Closed-form bounds for an acyclic C₉H₁₁ non-Kekulé triradical in the Hubbard model

The molecule is C₉H₁₁, with the SMILES [CH2]C(=C)C=CC=C([CH2])[CH2]. Its nine carbons, numbered in that order, have one π orbital each, and the eight bonds are 1–2–3, 4–5–6–7–8, 2–4 and 7–9. The Hamiltonian is H = −t Σ hᵢⱼ + U Σ nᵢ↑nᵢ↓, where hᵢⱼ = Σσ (c†ᵢσ cⱼσ + h.c.) hops along a bond. Here t = 1 and U = 2.4, so energies are in units of t.

We bracket E₀, the lowest energy of this finite lattice model with nine π electrons, from the bond graph and its spectrum. Working figures are rounded, while bounds come from interval arithmetic.

Bounds are rounded outwards (lower ones down, upper ones up), and working figures to the nearest. Gaps and percentages come from the printed bounds.

The graph is bipartite, with the six atoms 1, 3, 4, 6, 8 and 9 on one sublattice and three on the other, so by Lieb's theorem the ground state has spin 3/2. Its adjacency matrix A has three zero eigenvalues, and the others are ±x, where y = x² solves y³ − 8y² + 19y − 12 = 0. So x = 2, 1.7321 and 1. Dropping the repulsion gives E₀ ≥ −2Σx ≥ −9.465.

Langer and Mattis's bound splits H − 5.4 by spin, into two copies of Tσ + 0.6Σsᵢ(nᵢσ − ½), where Tσ is one spin's hopping and sᵢ = 2nᵢ,−σ − 1 = ±1 is conserved. With s the diagonal matrix of those signs, each is at least −½tr√(A² + 0.36 − 0.6(As + sA)). Changing sign on one sublattice reverses only the last term, so by concavity it can be dropped:
E₀ ≥ 5.4 − tr√(A² + 0.36) ≈ 5.4 − 2(2.0881 + 1.8331 + 1.1662) − 3×0.6 = −6.5748, and the certified bound is E₀ ≥ −6.575.

Counting closed walks avoids the eigenvalues. From tr A² = 16, Jensen's inequality gives E₀ ≥ 5.4 − 9√(16/9 + 0.36) ≥ −7.760. The graph has eight bonds, nine two-bond paths, six three-bond paths and two three-armed stars, so tr A⁴ = 2×8 + 4×9 = 52 and tr A⁶ = 2×8 + 12×9 + 6×6 + 12×2 = 184. The Gauss rule with these moments of y = x² has nodes at the roots of 53y² − 206y + 60, 0.317 and 3.570, with weights 4.958 and 4.042. It can only overestimate √(y + 0.36), whose fourth derivative is negative, so E₀ ≥ −6.693, which recovers 90% of the 1.185 that Jensen lost.

For upper bounds, let the two spins fill the negative levels of −A with opposite staggered potentials ±Δ. At Δ = 0.8, with ω = √(x² + Δ²), each eigenvalue ±x contributes −x²/ω to the hopping energy and Δ/ω to the total staggered moment.

x | eigenvalues | ω | x²/ω | Δ/ω
2.0000 | 2 | 2.1541 | 1.8569 | 0.3714
1.7321 | 2 | 1.9079 | 1.5725 | 0.4193
1.0000 | 2 | 1.2806 | 0.7809 | 0.6247
0.0000 | 3 | 0.8000 | 0.0000 | 1.0000

The hopping energy is −8.4206, and the moment per atom is m = 0.64787. Each atom's double occupancy is (1 − mᵢ²)/4, and uneven moments only lower the total, so this spin-density wave's repulsion is at most 5.4(1 − m²) ≈ 3.1334, and E₀ ≤ −5.287. A self-consistent unrestricted determinant reaches −5.416, with |n↑ − n↓| = 0.77 (1, 3, 8, 9), 0.56 (4, 6), 0.46 (5) and 0.37 (2, 7) on the atoms in brackets.

A product of singlets puts the two-electron ground state on 2–4, 5–6 and 7–9 (1.2 − √5.44 = −1.1324 each), and leaves one electron on each of atoms 1, 3 and 8. The other five bonds average to zero, so E₀ ≤ −3.397.

With the unrestricted determinant, −6.575 ≤ E₀ ≤ −5.416, a gap of 21% of that state's binding energy from separate atoms. The ground state is also a trial state at any other U′, with energy E₀ + (U′ − 2.4)D, where D = Σ⟨nᵢ↑nᵢ↓⟩. Langer and Mattis's bound is −9.465 at U′ = 0 and −3.589 at U′ = 7.5, so (−3.589 + 5.416)/5.1 ≤ D ≤ (−5.416 + 9.465)/2.4. The mean double occupancy D/9 therefore lies between 0.039 and 0.188.